Proving the ground-state spin of a complete bipartite graph of 2 and 4 sites as the repulsion varies

The six sites have one orbital each, and the eight bonds are 2–3, 1–3, 1–4, 1–5, 1–6, 2–4, 2–5 and 2–6. The Hamiltonian is H = −t Σ hᵢⱼ + U Σ nᵢ↑nᵢ↓, where hᵢⱼ = Σσ (c†ᵢσ cⱼσ + h.c.) hops along a bond. Here t = 1, so energies are in units of t.

E(S) is the finite model's lowest energy with five electrons and total spin S. Which spin is lowest at each point of 4 ≤ U ≤ 12?

Lower bounds are rounded down, intervals where the spin is proved are rounded inwards, and those that contain a crossing outwards. Percentages come from the printed intervals.

The one-electron levels are ±2.828 and 0 (four times), so five free electrons leave an open shell, with three in the four orbitals at 0. Values on a grid prove nothing in between, but each E is a minimum of functions linear in U, and so is concave. It therefore lies above the chord through any two lower bounds, between their points, and below the straight line ⟨H(U)⟩ of any one trial state, whose slope is that state's number of doubly occupied sites. The lower bounds below come from verified Cholesky factorizations (the numbers of multiplets are 210 for S = 1/2 and 84 for S = 3/2; 0.1 s in all), and the lines from the lowest state at each point, rounded upwards.

U | E(1/2) ≥ | line above E(1/2) | E(3/2) ≥ | line above E(3/2) | other spins ≥
4 | −3.9592 | −4.9089 + 0.2375U | −4.0394 | −5.0948 + 0.2639U | −2.8285
6 | −3.5859 | −4.4578 + 0.1454U | −3.6100 | −4.6449 + 0.1725U | −2.8285
7 | −3.4557 | −4.2714 + 0.1166U | −3.4540 | −4.4397 + 0.1409U | −2.8285
8 | −3.3505 | −4.1102 + 0.095U | −3.3260 | −4.2548 + 0.1162U | −2.8285
9.5 | −3.2265 | −3.909 + 0.0719U | −3.1736 | −4.0158 + 0.0887U | −2.8285
12 | −3.0795 | −3.6559 + 0.0481U | −3.0297 | −3.428 + 0.0332U | −2.8285

The lines above E(1/2) from U = 9.5 and 12 meet at U ≈ 10.634, at a height of −3.1444. The nearest rival chord, under E(3/2), is at −3.1083 there and clears both ends too, so S = 1/2 on that whole interval. Between U = 6 and 4, the chord under E(1/2) minus the line −4.6449 + 0.1725U above E(3/2) goes from 0.0240 to −0.0043, which gives S = 3/2 from 6 down to 4.304. Between U = 7 and 6, the chord under E(3/2) minus the line −4.2714 + 0.1166U above E(1/2) goes from 0.0012 to −0.0382, which gives S = 1/2 from 7 down to 6.97. The points were chosen one at a time, each near the middle of a long stretch that was still open. Using every interval's chords and the lines from its two ends, they decide this much:

point added | proved | share of the range left open
4 and 12 | S = 3/2 on (4, 4.51); S = 1/2 on (11.38, 12) | 86%
8 | S = 3/2 on (4, 4.71); S = 1/2 on (7.71, 9.15) and (10.12, 12) | 50%
6 | S = 3/2 on (4, 6.43); S = 1/2 on (7.49, 9.15) and (10.12, 12) | 25%
7 | S = 3/2 on (4, 6.78); S = 1/2 on (6.97, 9.15) and (10.12, 12) | 15%
9.5 | S = 3/2 on (4, 6.78); S = 1/2 on (6.97, 12) | 2.4%

The quartet and the doublet cross somewhere in 6.78 ≤ U ≤ 6.97. At U = 7 their lines' slopes are 0.1409 and 0.1166, so raising U favours the doublet.